Ground-state phase diagram of the 4-state Potts model on the checkerboard lattice

The infinite checkerboard lattice consists of the integer points (x, y) with x + y odd, with metric R² = x² + y². Only symmetries that also keep the grid of points with x and y both even count. Each site has one of 4 colours s, and H = Σ J δ(sᵢ, sⱼ), counting each pair once, with couplings labelled by symmetry class.

class | R² | example | pairs per site
1 | 2 | (1,0) to (0,1) | 2
2 | 4 | (−1,0) to (1,0) | 1
5′ | 16 | (0,1) to (4,1) | 1

Bound the ground-state energy per site, E₀, for all real J₁, J₂ and J₅′.

With spatial averages P = ⟨δ(sᵢ, sⱼ)⟩, the energy per site is E = 2J₁P₁ + J₂P₂ + J₅′P₅′. An inequality that holds in every state of a small cluster can be averaged over all the cluster's symmetry images. That makes it a linear constraint on these moments in any configuration, periodic or not. Below, a, b, c, … are the values on a cluster's sites, in order, and brackets give the classes of their pairs.

On the right triangle a (−1,0), b (1,0), c (0,1) [ac, bc in class 1; ab in 2], weights 1, 1, −1 give ⟨Σ N²⟩ = 3 − 4P₁ + 2P₂ ≥ 1, or L₁ = 1 − 2P₁ + P₂ ≥ 0. Here N is the total weight of the sites of one colour, and 4 integers with a given sum have the least Σ N² when as equal as possible.
On the 4-site cluster a (4,1), b (3,0), c (1,0), d (0,1) [ab, cd in 1; bc in 2; da in 5′], one of a = b, b = c, c = d, d ≠ a must fail. Their failure rates obey 2(1 − P₁) + (1 − P₂) + (P₅′) ≥ 1, or L₂ = 2 − 2P₁ − P₂ + P₅′ ≥ 0.

These, with the obvious P₁ ≥ 0, P₂ ≥ 0, 1 − P₂ ≥ 0, P₅′ ≥ 0 and 1 − P₅′ ≥ 0, enclose a polytope with 9 vertices. As E is linear, its least value at a vertex bounds E₀ from below.

vertex | k with Lₖ = 0 | P₁ | P₂ | P₅′ | E
I | 1, 2 | 1 | 1 | 1 | 2J₁ + J₂ + J₅′
II | – | 0 | 1 | 1 | J₂ + J₅′
III | 1 | 1/2 | 0 | 1 | J₁ + J₅′
IV | – | 0 | 0 | 1 | J₅′
V | 1 | 1/2 | 0 | 0 | J₁
VI | 1, 2 | 3/4 | 1/2 | 0 | (3J₁ + J₂)/2
VII | – | 0 | 0 | 0 | 0
VIII | 2 | 1/2 | 1 | 0 | J₁ + J₂
IX | – | 0 | 1 | 0 | J₂

Periodic structures realize these:
I: colour 1 everywhere.
II: colour 1 where x ≡ 0 mod 2; otherwise colour 2 (2-site cell).
III: colour 1 where x − y ≡ 1 mod 4; otherwise colour 2 (4-site √2×√2 cell).
IV: colour 1 at (1,2); colour 2 at (0,1); colour 3 at (1,0); otherwise colour 4, with periods (2,2), (2,−2) (4-site √2×√2 cell).
V: colour 1 where x − y ≡ 0 mod 3; colour 2 for 2; otherwise colour 3 (6-site cell).
VI: colour 1 where x − y ≡ 1, 3 mod 8; otherwise colour 2 (8-site cell).
VII: colour 1 where 3x + y ≡ 1 mod 8; colour 2 for 7; colour 3 for 5; otherwise colour 4 (8-site cell).
VIII: colour 1 at (−1,−2), (1,−2), (3,−2), (5,−2), (−2,−1), (0,−1), (−1,0), (1,0), (3,0), (5,0), (−2,1), (0,1), (−2,3), (0,3), (−2,5), (0,5); otherwise colour 2, with periods (8,0), (0,8) (32-site 4×4 cell).
IX: colour 1 at (−2,−1), (0,−1), (−2,1), (0,1), (−2,3), (0,3), (−2,5), (0,5); colour 2 at (−1,−2), (1,−2), (3,−2), (5,−2), (−1,0), (1,0), (3,0), (5,0); colour 3 at (−1,2), (1,2), (3,2), (5,2), (−1,4), (1,4), (3,4), (5,4); otherwise colour 4, with periods (8,0), (0,8) (32-site 4×4 cell).

As all 9 are realized, the bound is always exact. A realized vertex is a ground state wherever no adjacent vertex (in brackets) is lower, for example:
III: J₁ + J₂ ≥ 0 (I), J₁ ≤ 0 (IV), J₅′ ≤ 0 (V).
IV: J₂ ≥ 0 (II), J₁ ≥ 0 (III), J₅′ ≤ 0 (VII).
V: J₅′ ≥ 0 (III), J₁ + J₂ ≥ 0 (VI), J₁ ≤ 0 (VII).
VI: J₁ + J₂ + 2J₅′ ≥ 0 (I), J₁ + J₂ ≤ 0 (V), J₂ ≥ J₁ (VIII).
VII: J₅′ ≥ 0 (IV), J₁ ≥ 0 (V), J₂ ≥ 0 (IX).
VIII: J₁ + J₅′ ≥ 0 (I), J₁ ≥ J₂ (VI), J₁ ≤ 0 (IX).
IX: J₅′ ≥ 0 (II), J₂ ≤ 0 (VII), J₁ ≥ 0 (VIII).

The last table starts from the box in which each moment has its own range, and admits the Lₖ by cluster size. It counts the region's vertices and those that a structure realizes. The searches whose results were kept took 0.1 s.

inequalities | vertices | realized | relative volume
none | 8 | 5 | 1.41
up to 3 sites | 8 | 7 | 1.06
up to 4 sites | 9 | 9 | 1.00